Effective mass along ∇x from the ground state's density, in an orthorhombic lattice with space group Pbcn

In the infinite continuum, H = −∇² + (∇²√ρ)/√ρ has ground state √ρ, where

ρ = 1 − 0.7 C₁ − 0.5 C₂ − 0.5 C₃
C₁ = cos x cos y
C₂ = cos x sin y sin z
C₃ = sin x sin 2y cos z

The coordinates are the phases of the reciprocal basis vectors, in which ∇² = ∂x² + 0.75∂y² + 1.25∂z². For small k along ∇x the lowest band is φ|k|². Bound φ = m/m*, which is also a mean-field condensate's superfluid fraction at this density.

Bounds are rounded outwards (lower ones down, upper ones up). Percentages come from the printed numbers.

For periodic u, the state √ρ exp(iκ(x + u)) has energy κ²J, where J = ⟨ρ|∇(x + u)|²⟩ is a mean over the cell. The best u is exact to order κ², so φ = min J. Subdividing the cell proves 0.13 ≤ ρ ≤ 1.87, so φ ≥ 0.13. By Cauchy–Schwarz, any conserved current also gives a lower bound. A uniform one gives φ ≥ 1/⟨1/ρ⟩ ≥ 0.74, and straight streamlines (Leggett) the mean of each line's harmonic mean, φ ≥ 0.77. At fixed x, ρ averages to 1, so no u(x) improves on φ ≤ 1.

Any u has a residual r = ∇·ρ∇(x + u), and correcting it would lower J by exactly ⟨r (−∇·ρ∇)⁻¹ r⟩. Replacing ρ there by its extremes puts the minimum between J − R/0.13 and J − R/1.87, where R = ⟨r (−∇²)⁻¹ r⟩. These 18 waves are needed, with −∇²f = tf:

wave | t | mean square
f₁ = sin x cos y | 1.75 | 1/4
f₂ = sin x sin y sin z | 3 | 1/8
f₃ = cos x sin 2y cos z | 5.25 | 1/8
f₄ = sin y cos z | 2 | 1/4
f₅ = sin 2x | 4 | 1/2
f₆ = cos y sin 2z | 5.75 | 1/4
f₇ = cos 2x sin y cos z | 6 | 1/8
f₈ = sin 2x cos 2y | 7 | 1/4
f₉ = sin 3y cos z | 8 | 1/4
f₁₀ = sin 2x sin 2y sin z | 8.25 | 1/8
f₁₁ = sin 2x cos 2z | 9 | 1/4
f₁₂ = cos 2x cos y sin 2z | 9.75 | 1/8
f₁₃ = cos 3y sin 2z | 11.75 | 1/4
f₁₄ = cos 2x sin 3y cos z | 12 | 1/8
f₁₅ = sin 2x cos 2y cos 2z | 12 | 1/8
f₁₆ = cos 2x cos 3y sin 2z | 15.75 | 1/8
f₁₇ = sin 2x cos 4y | 16 | 1/4
f₁₈ = sin 2x cos 4y cos 2z | 21 | 1/8

∇x·∇C₁ = −f₁, ∇x·∇C₂ = −f₂ and ∇x·∇C₃ = f₃. So u = 0 has r = 0.7 f₁ + 0.5 f₂ − 0.5 f₃ and R = 0.7²×(1/4)/1.75 + 0.5²×(1/8)/3 + 0.5²×(1/8)/5.25 ≈ 0.08637, giving 0.335 ≤ φ ≤ 0.954, which gains nothing from below. Next vary u in f₁, f₂ and f₃.

−∇·(C₁∇f₁) = (1/2) f₅ + (7/8) f₈
−∇·(C₂∇f₁) = (7/8) f₁₀
−∇·(C₃∇f₁) = −(3/16) f₄ − (5/16) f₇ + (9/16) f₉ − (17/16) f₁₄
−∇·(C₁∇f₂) = (19/16) f₁₀
−∇·(C₂∇f₂) = (1/4) f₅ − (7/16) f₈ − (9/16) f₁₁ + (3/4) f₁₅
−∇·(C₃∇f₂) = (7/32) f₆ − (15/32) f₁₂ − (19/32) f₁₃ + (27/32) f₁₆
−∇·(C₁∇f₃) = (11/16) f₄ + (19/16) f₇ + (23/16) f₉ + (31/16) f₁₄
−∇·(C₂∇f₃) = (1/2) f₆ + (3/4) f₁₂ − (7/8) f₁₃ − (9/8) f₁₆
−∇·(C₃∇f₃) = (1/4) f₅ + (9/16) f₁₁ − f₁₇ − (21/16) f₁₈

With coefficients c₁, c₂ and c₃, J = 1 − 0.35 c₁ − 0.125 c₂ + 0.125 c₃ + 0.4375 c₁² + 0.375 c₂² + 0.65625 c₃². Near its minimum, u = 0.4 f₁ + 0.17 f₂ − 0.1 f₃ has J ≈ 0.9137 and
r = −0.01 f₂ + 0.025 f₃ − 0.085625 f₄ + 0.14875 f₅ − 0.00640625 f₆ − 0.145625 f₇ + 0.2078125 f₈ + 0.011875 f₉ + 0.3163125 f₁₀ − 0.0759375 f₁₁ − 0.07734375 f₁₂ − 0.00671875 f₁₃ − 0.348125 f₁₄ + 0.06375 f₁₅ + 0.12796875 f₁₆ + 0.05 f₁₇ + 0.065625 f₁₈.
Then R ≈ 0.00894 (its largest parts being 31% from f₅, 17% from f₈ and 17% from f₁₀), so 0.844 ≤ φ ≤ 0.909. The best u has the symmetry of ∇x·∇ρ, and all such waves up to a cutoff give:

symmetrized waves in u | J ≤ | φ ≥ | φ ≤ | width/(1 − φ) | time
5 with t ≤ 5.25 | 0.910 | 0.864 | 0.907 | 44% | 1 ms
11 with t ≤ 7.75 | 0.908 | 0.875 | 0.906 | 31% | 2 ms
25 with t ≤ 13 | 0.9033 | 0.8944 | 0.9027 | 8.4% | 1 ms
56 with t ≤ 21.75 | 0.9021 | 0.8994 | 0.9019 | 2.5% | 2 ms
124 with t ≤ 38 | 0.90161 | 0.90113 | 0.90158 | 0.46% | 3 ms
274 with t ≤ 63.75 | 0.901512 | 0.901454 | 0.901508 | 0.055% | 6 ms
471 with t ≤ 91.75 | 0.9015002 | 0.9014899 | 0.9014995 | 0.0097% | 17 ms

So 1.109262 ≤ m*/m ≤ 1.109275. Second order in ρ − 1 gives 1 − 0.08637, which is provably too high, by about 12% of 1 − φ. Along ∇y, φ lies in [0.9118, 0.9119], so that direction is lighter. Along ∇z, φ lies in [0.9769, 0.9770], so that direction is lighter.

Changing the modulation gives:

ρ | second order | certified φ
1 − 0.35 C₁ − 0.25 C₂ − 0.25 C₃ | 0.9784 | [0.9778, 0.9779]
1 − 0.5 C₂ − 0.5 C₃ | 0.9836 | [0.9830, 0.9831]
1 − 0.7 C₁ − 0.5 C₃ | 0.9240 | [0.9153, 0.9154]
1 − 0.7 C₁ − 0.5 C₂ | 0.9196 | [0.9111, 0.9112]